Weighted cluster bounds for the spinless t–V model on the three-leg ladder at n = 1/2

Spinless fermions move on an infinite one-dimensional lattice with sites A, B and C in each cell. Each cell's bonds, with the far end's cell offset in brackets, are of three types:
  α (legs): A–A(1), C–C(1), with t = 1
  β (legs): B–B(1), with t = 1
  γ (rungs): A–B, B–C, with t = 1.5
Coordination numbers are 3 for A and C, and 4 for B.

  H = Σ_bonds [−t T_ij + V q_i q_j],

with T_ij = c†_i c_j + h.c. and q_i = n_i − ½. Here V = 6. There are n = 1/2 fermions per site, or 3/2 per cell, and e is the ground-state energy per site. How well do clusters of 2 to 14 sites bound e from below?

Bounds are rounded outwards (lower ones down, upper ones up). Unless stated otherwise, gaps and percentages come from the printed numbers.

Single bonds. First write H as a sum of two-site operators h.
  α, 2 per cell (1 = A, 2 = A): h = −T_12 + 6 q_1 q_2. With N = 0 to 2 fermions the lowest levels are 1.5, −2.5 and 1.5.
  β, 1 per cell (1 = B, 2 = B): the same h as α.
  γ, 2 per cell (1 = A, 2 = B): h = −1.5 T_12 + 6 q_1 q_2. The levels are 1.5, −3 and 1.5.
The minima add, so e ≥ [2 × (−2.5) − 2.5 + 2 × (−3)]/3 = −4.5000.

Upper bounds come from trial states. Uncorrelated sites, filled at random, have energy 0. A Hartree–Fock state in a doubled cell (densities that differ by up to 0.96 on equivalent sites) gives e ≤ −2.667972. Matrix-product states of bond dimension 16 and 40 give e ≤ −2.668603 and −2.668605. A gap is the distance from a lower bound to −2.668605, relative to the energy 2.668605 gained over the uncorrelated sites.

Anderson's clusters. Averaging a ground state over the lattice's symmetries keeps its energy and gives equivalent terms equal means. The equivalent sites are A ~ C. So if a cluster operator h has the same total coefficient, for each type of term, as one cell of H, then 3e = ⟨h⟩, which is at least the lowest level λ of h over all sectors of particle number. Particle–hole symmetry makes a chemical potential unnecessary. A cluster's means refer to the lowest state of h, or to a mixture if there are several. Several clusters (I, II, …) may share h, and then their λ add. In equal sharing, each of them counts once for every symmetric copy that it has per cell. The table gives the lower bound on e when each total is shared equally, and when the shares are optimized. Sites are named by position, so B1 is site B of cell 1.
row | sites | shape | bonds | largest sector | equal weights | optimized | gap | seconds
(a) | A0 B0 A1; A0 B0 B1 | path; path | 1α 1γ; 1β 1γ | 3 | −3.198804 | −3.151094 | 18% | <0.1
(b) | A0 B0 A1 B1 | 4-ring | 1α 1β 2γ | 6 | −2.914214 | −2.914214 | 9.2% | <0.1
(c) | A0 B0 C0 A1 B1 | 4-ring, one dangling site | 1α 1β 3γ | 10 | −2.966132 | −2.895527 | 8.5% | <0.1
(d) | A0 B0 A1 B1 A2 | 4-ring, one dangling site | 2α 1β 2γ | 10 | −2.835022 | −2.794674 | 4.7% | <0.1
(e) | A0 B0 C0 A1 B1 C1 | two 4-rings | 2α 1β 4γ | 20 | −2.879496 | −2.879496 | 7.9% | <0.1
(f) | A0 A1 B1 A2 B2 A3 | 4-ring, two dangling sites | 3α 1β 2γ | 20 | −2.848457 | −2.794200 | 4.7% | <0.1
(g) | A0 B0 C0 A1 B1 C1 B2 | two 4-rings, one dangling site | 2α 2β 4γ | 35 | −2.833005 | −2.816353 | 5.5% | <0.1
(h) | A0 B0 A1 B1 C1 A2 B2 | two 4-rings, one dangling site | 2α 2β 4γ | 35 | −2.772809 | −2.694315 | 0.96% | <0.1
(i) | A0 B0 C0 A1 B1 C1 A2 B2 | three 4-rings | 3α 2β 5γ | 70 | −2.765257 | −2.689696 | 0.79% | 0.2
(j) | A0 B0 A1 B1 C1 A2 B2 A3 | two 4-rings, two dangling sites | 3α 2β 4γ | 70 | −2.760853 | −2.684794 | 0.61% | 0.2
(k) | A0 B0 C0 A1 B1 C1 A2 B2 C2 | four 4-rings | 4α 2β 6γ | 126 | −2.722094 | −2.679208 | 0.40% | 0.1
(l) | A0 A1 B1 A2 B2 C2 A3 B3 A4 | two 4-rings, three dangling sites | 4α 2β 4γ | 126 | −2.749416 | −2.681603 | 0.49% | 0.2
(m) | A0 B0 C0 A1 B1 C1 A2 B2 C2 B3 | four 4-rings, one dangling site | 4α 3β 6γ | 252 | −2.723457 | −2.679182 | 0.40% | 0.3
(n) | A0 B0 C0 A1 B1 C1 A2 B2 C2 A3 B3 C3 | six 4-rings | 6α 3β 8γ | 924 | −2.705027 | −2.670157 | 0.058% | 0.7
(o) | A0 B0 C0 A1 B1 C1 A2 B2 C2 A3 B3 C3 A4 B4 | seven 4-rings | 7α 4β 9γ | 3432 | −2.706532 | −2.669420 | 0.031% | 16
(p) | B0 A1 B1 C1 A2 B2 C2 A3 B3 C3 A4 B4 C4 B5 | six 4-rings, two dangling sites | 6α 5β 8γ | 3432 | −2.705906 | −2.670015 | 0.053% | 2
With equal weights (c), (e), (f), (m), (o) and (p) each lose to some smaller cluster. Optimized, (h) with 7 sites beats every equal-weight row. At equal size, optimized (f) beats (e) and (j) beats (i) despite having fewer bonds.

Number the sites as listed, from 1. Row (a) has bonds α 13, γ 12 in I and β 23, γ 12 in II. Its optimized weights round to
  h on I = −2 T_13 − 2 T_12 + 12 q_1 q_3 + 8 q_1 q_2.
  h on II = −T_23 − T_12 + 6 q_2 q_3 + 4 q_1 q_2.
With 0, 1, 2, … fermions the lowest levels are about 5.00, −6.302, −6.302, 5.00 on I; 2.50, −3.151, −3.151, 2.50 on II. The proved minima give e ≥ [−6.302187 − 3.151094]/3 ≥ −3.151094.

Row (d) has bonds α 13 35, β 24, γ 12 34. Its optimized weights round to
  h = −1.05 T_13 − 0.95 T_35 − T_24 − 1.38 T_12 − 1.62 T_34 + 10.15 q_1 q_3 + 1.85 q_3 q_5 + 6 q_2 q_4 − 3.73 q_1 q_2 + 15.73 q_3 q_4.
The levels are about 7.50, −7.23, −8.384, −8.384, −7.23, 7.50. The proved minimum gives e ≥ −8.384022/3 = −2.794674.

Row (f) has bonds α 12 24 46, β 35, γ 23 45. Its optimized weights round to
  h = −0.95(T_12 + T_46)/2 − 1.05 T_24 − T_35 − 3(T_23 + T_45)/2 + 1.79(q_1 q_2 + q_4 q_6)/2 + 10.21 q_2 q_4 + 6 q_3 q_5 + 12(q_2 q_3 + q_4 q_5)/2.
The levels are about 7.50, −2.81, −8.08, −8.383, −8.08, −2.81, 7.50. The proved minimum gives e ≥ −8.382604/3 ≥ −2.794202. A separate certificate, not shown, has less rounded coefficients, and its own minimum over all particle numbers gives −2.794200.

Row (k) has bonds α 14 36 47 69, β 25 58, γ 12 23 45 56 78 89. In its certificate, h is the sum over rows of the coefficient times the average of the operators.
operators | equal share | mean at equal shares (uncertified) | optimized coefficient, rounded
T_ij on γ bonds, total −3:
  T_12, T_23, T_78, T_89 | 2/3 | 0.23 | −0.93
  T_45, T_56 | 1/3 | 0.12 | −2.07
q_i q_j on γ bonds, total 12:
  q_1 q_2, q_2 q_3, q_7 q_8, q_8 q_9 | 2/3 | −0.23 | −5.84
  q_4 q_5, q_5 q_6 | 1/3 | −0.22 | 17.84
The terms that leave no choice add −2(T_14 + T_36 + T_47 + T_69)/4 − (T_25 + T_58)/2 + 12(q_1 q_4 + q_3 q_6 + q_4 q_7 + q_6 q_9)/4 + 6(q_2 q_5 + q_5 q_8)/2.
The levels are about 7.50, −4.90, −8.037, −8.025, −8.038, −8.038, −8.025, −8.037, −4.90, 7.50. The proved minimum gives e ≥ −8.037625/3 ≥ −2.679209. A separate certificate with less rounded coefficients gives −2.679208. Equal weights let ⟨T_12⟩ exceed ⟨T_45⟩ by 0.11, and the optimum brings both to about 0.19.

Reweighting (k) gains 0.042886, or 80% of its gap at equal weights. By the unrounded bounds of separate runs, reweighting only T_ij gives 18% of that gain and only q_i q_j gives 17%.

The gap 0.010603 of (k) splits among the terms of H by the difference of their uncertified means:
term | coefficient per site | mean in the bound | in the best trial state | part of the gap
T_ij on α bonds | −2/3 | 0.18750 | 0.15617 | 0.02089
T_ij on β bonds | −1/3 | 0.10653 | 0.09834 | 0.00273
T_ij on γ bonds | −1 | 0.19424 | 0.19021 | 0.00403
q_i q_j on α bonds | 4 | −0.23499 | −0.23446 | 0.00212
q_i q_j on β bonds | 2 | −0.22515 | −0.22904 | −0.00778
q_i q_j on γ bonds | 4 | −0.23355 | −0.23640 | −0.01140
These approximate parts add up to 0.01059.

Result: −2.669420 ≤ e ≤ −2.668605, a gap of 0.031%. The lower bound comes from row (o), by a separate certificate that is not shown.